Ground-state energy of a 3:1:1 mixture of point ions with Z = 1, 8 and 12 in 2 dimensions

Classical point ions of the species P, Q and R, with charges Z = 1, 8 and 12, fill a plane in the proportions 3:1:1. The pair energy is Z_i Z_j/r. A rigid background of charge density −1 neutralizes them, so a formula unit takes the area 23. Bound E₀, the infimum of the energy per formula unit P₃QR over all periodic arrangements, with any cell.

Bounds are rounded outwards (lower ones down, upper ones up). Gaps and other differences come from the printed bounds.

Write 1/r = ∫ exp(−τr²) dτ/√(πτ). Each Gaussian is nonnegative and so is its transform, so it contributes at least the larger of 0 and ½[23π/τ − 211], from the mean density and ΣZ² = 211, before the background removes the first term. They cross at τ = (23/211)π. Integrating gives Onsager's smearing bound, E₀ ≥ −2 × 211 × √(23/211) ≥ −139.33.

Neutral crystals can coexist as thick slabs, and their energies add. The table gives Ewald energies per particle. It has the pure crystals and the best compounds tried (overall or for this composition), whose free parameters are tuned within a range.
formula | structure type | if unmixed | change | value, at most
P | triangular | – | – | −1.96051
Q | triangular | – | – | −44.36140
R | triangular | – | – | −81.49711
PQ | checkerboard | −23.16096 | −0.12 | −23.28049
P₂Q | double rows (b/a = 2.2) | −16.09414 | −0.13 | −16.22034
P₂R | centred honeycomb | −28.47271 | −0.22 | −28.69630
P₂R | double rows (b/a = 2) | −28.47271 | −0.22 | −28.69598
P₄Q | squares in squares | −10.44069 | −0.11 | −10.55333
P₄R | squares in squares | −17.86783 | −0.22 | −18.08589
P₆Q | triangles in triangles | −8.01778 | −0.11 | −8.13177
P₆R | triangles in triangles | −13.32288 | −0.23 | −13.54976
The lowest combination with the right composition is PQ + P₂R, with E ≤ −132.649. Here PQ is p4mm with a = 3.000, P at (0, 0), Q at (1/2, 1/2). Here P₂R is p6mm with a = 4.021, R at (0, 0), P at (1/3, 2/3).

More generally, replace each pair energy by a smooth h_ij(r) that is no larger. If the matrix of Fourier transforms ĥ_ij(k) is positive semidefinite, the sum of h over all pairs and self-pairs is a sum of squares over k, so keeping k = 0 alone gives E₀ ≥ [Σ n_i n_j ∫(h_ij − v_ij)/23 − Σ n_i h_ii(0)]/2, where n = 3, 1, 1 and v_ij is the true pair energy. A semidefinite program takes h_ij as a Gaussian-smoothed pair energy plus a polynomial in r² times a Gaussian, and interval arithmetic verifies it. Its dual is the relaxed optimum, a set of neighbour shells (uncertified, and counted only above 0.02 neighbours) that no crystal need have. The table has the nearest shell of the pairs with R. Gaps are relative to the size of the upper bound.
method | R around P | R around Q | R around R | lower bound | gap | seconds (per Gaussian width)
Gaussians | – | – | – | −139.33 | 5.0% | –
degree 3 | 0.99 at 2.50 | 12 at 3.92 | – | −133.193 | 0.41% | 1.3
degree 7 | 2 at 2.41 | 3.49 at 3.45 | 1.59 at 3.93 | −132.807 | 0.12% | 1.7
degree 15 | 1.95 at 2.39 | 3.9 at 3.42 | 0.2 at 3.79 | −132.777 | 0.096% | 3.8
degree 25 | 1.95 at 2.39 | 3.86 at 3.42 | 0.22 at 3.79 | −132.776 | 0.096% | 7.1
So −132.776 ≤ E₀ ≤ −132.649. For comparison, PQ has 4 P around P at 3.00, 4 Q around P at 2.12 and 4 Q around Q at 3.00; P₂R has 3 P around P at 2.32, 3 R around P at 2.32 and 6 R around R at 4.02.

Do the species mix? For one species with Z = 1 at density 1, the same method proves an energy ε of at least −1.9605158 per particle. By scaling, a fully separated state, whatever its crystals, has E ≥ Σ n Z^(3/2) ε ≥ −131.741, and the pure crystals above give E ≤ −131.740. The combination above is lower, so mixing saves between 0.908 and 1.036 per formula unit.